Smearing bounds for a quantum plasma of four species

Point charges Z fill space on a rigid background of charge density −3/(4πr_s³), with Coulomb forces, in Hartree units. We bound the ground-state energy per particle, ε, at r_s = 0.06, 0.4, 0.8 and 5.

Species | Fixed share | Z | Mass | Statistics
A | 0.2 | 1 | 1 | Fermi, one flavour
B | 0.1 | 2 | 2 | Fermi, four flavours
C | 0.1 | 3 | 4 | Fermi, two flavours
D | 0.6 | 4 | 8 | Fermi, four flavours

Bounds are rounded outwards (lower ones down, upper ones up) unless marked ≈, and each species' trial energy is rounded up. Gaps come from the printed numbers.

Following Lieb and Narnhofer, smear each charge over a radius R, with a share Q(y) of it within yR. By Newton's theorem that lowers the repulsion, and with the self-energies Z²α/R added the electrostatic energy is positive. Here α = (1 + ∫₀¹Q²/y² dy)/2. The background costs ZβR²/(2r_s³) more, with β = ∫₀¹y² dQ. The best R = r_s∛(Zα/β) bounds the potential energy by −cZ^(5/3)/r_s, where c = (3/2)∛(α²β).

(a) The density ∝ (1 + 5y³)(1 − y) has Q = (28/17)y³ − (21/17)y⁴ + (70/17)y⁶ − (60/17)y⁷, so Q²/y² = (784/289)y⁴ − (1176/289)y⁵ + (441/289)y⁶ + (3920/289)y⁷ − (6300/289)y⁸ + (2520/289)y⁹ + (4900/289)y¹⁰ − (8400/289)y¹¹ + (3600/289)y¹². Then 2α = 1 + 784/1445 − 196/289 + 63/289 + 490/289 − 700/289 + 252/289 + 4900/3179 − 700/289 + 3600/3757 = 269682/206635, and β = 84/85 − 14/17 + 105/34 − 140/51 = 259/510. So ∛(α/β) = 1.087 and c ≤ 0.9004.

(b) The density ∝ y³(1 + 5y²)(1 − y⁴) has Q = (20/33)y⁶ + (25/11)y⁸ − (4/11)y¹⁰ − (50/33)y¹², so Q²/y² = (400/1089)y¹⁰ + (1000/363)y¹² + (1715/363)y¹⁴ − (3800/1089)y¹⁶ − (2452/363)y¹⁸ + (400/363)y²⁰ + (2500/1089)y²². Then 2α = 1 + 400/11979 + 1000/4719 + 343/1089 − 3800/18513 − 2452/6897 + 400/7623 + 2500/25047 = 9327394432/8098271181, and β = 5/11 + 20/11 − 10/33 − 100/77 = 155/231. So ∛(α/β) = 0.9503 and c ≤ 0.9090.

(c) The density ∝ y³(1 + 5y²)(1 − y²) has Q = y⁶ + 3y⁸ − 3y¹⁰, so Q²/y² = y¹⁰ + 6y¹² + 3y¹⁴ − 18y¹⁶ + 9y¹⁸. Then 2α = 1 + 1/11 + 6/13 + 1/5 − 18/17 + 9/19 = 269584/230945, and β = 3/4 + 12/5 − 5/2 = 13/20. So ∛(α/β) = 0.9647 and c ≤ 0.9075.

The uniform ball has α = β = 3/5 and c = 9/10, the best of these. Here ⟨Z^(5/3)⟩ = 0.2 + 0.1 × 3.1748 + 0.1 × 6.2403 + 0.6 × 10.079 = 7.1889, which one radius for all would raise to ∛(⟨Z²⟩²⟨Z⟩) = ∛(11.1² × 3.1) = 7.2555. Ideal Fermi seas bound the kinetic energy by (0.2 × 0.28215 + 0.1 × 0.035268 + 0.1 × 0.027993 + 0.6 × 0.029113)/r_s² ≈ 0.080224/r_s². From above, fermions take the best of a Fermi sea, a polarized one and a polarized determinant of Gaussians on a bcc lattice. The species are either mixed but independent, or apart in neutral domains, and the table has each one's energy per particle.

r_s | 0.06 | 0.4 | 0.8 | 5
ε ≥, uniform balls of one radius | −86.6 | −15.83 | −8.038 | −1.303
ε ≥, (a) | −85.6 | −15.69 | −7.966 | −1.292
ε ≥, (b) | −86.7 | −15.84 | −8.044 | −1.304
ε ≥, (c) | −86.5 | −15.81 | −8.030 | −1.302
ε ≥, uniform balls with R ∝ ∛Z | −85.6 | −15.68 | −7.963 | −1.291
A mixed | 74.6 (sea) | 1.19 (sea) | 0.152 (sea) | −0.037 (crystal)
B mixed | 2.1 (sea) | −1.35 (crystal) | −0.894 (crystal) | −0.194 (crystal)
C mixed | −15.2 (polarized) | −4.81 (crystal) | −2.643 (crystal) | −0.477 (crystal)
D mixed | −74.8 (crystal) | −17.04 (crystal) | −9.059 (crystal) | −1.574 (crystal)
ε ≤, mixed | −31.2 | −10.60 | −5.758 | −1.018
A apart | 477.7 (sea) | 9.52 (sea) | 2.020 (sea) | −0.045 (sea)
B apart | 41.7 (sea) | −1.51 (sea) | −1.462 (crystal) | −0.434 (crystal)
C apart | −10.7 (sea) | −8.85 (crystal) | −5.173 (crystal) | −1.001 (crystal)
D apart | −78.7 (crystal) | −18.37 (crystal) | −9.801 (crystal) | −1.711 (crystal)
ε ≤, apart | 51.5 | −10.15 | −6.140 | −1.179
best gap/(0.9⟨Z^(5/3)⟩/r_s) | 50% | 31% | 23% | 8.7%

With each species in its own neutral domain, the kinetic bound becomes 0.40672/r_s², so ε ≥ 5.1 at r_s = 0.06. That exceeds the upper bound, so there they don't separate in that way.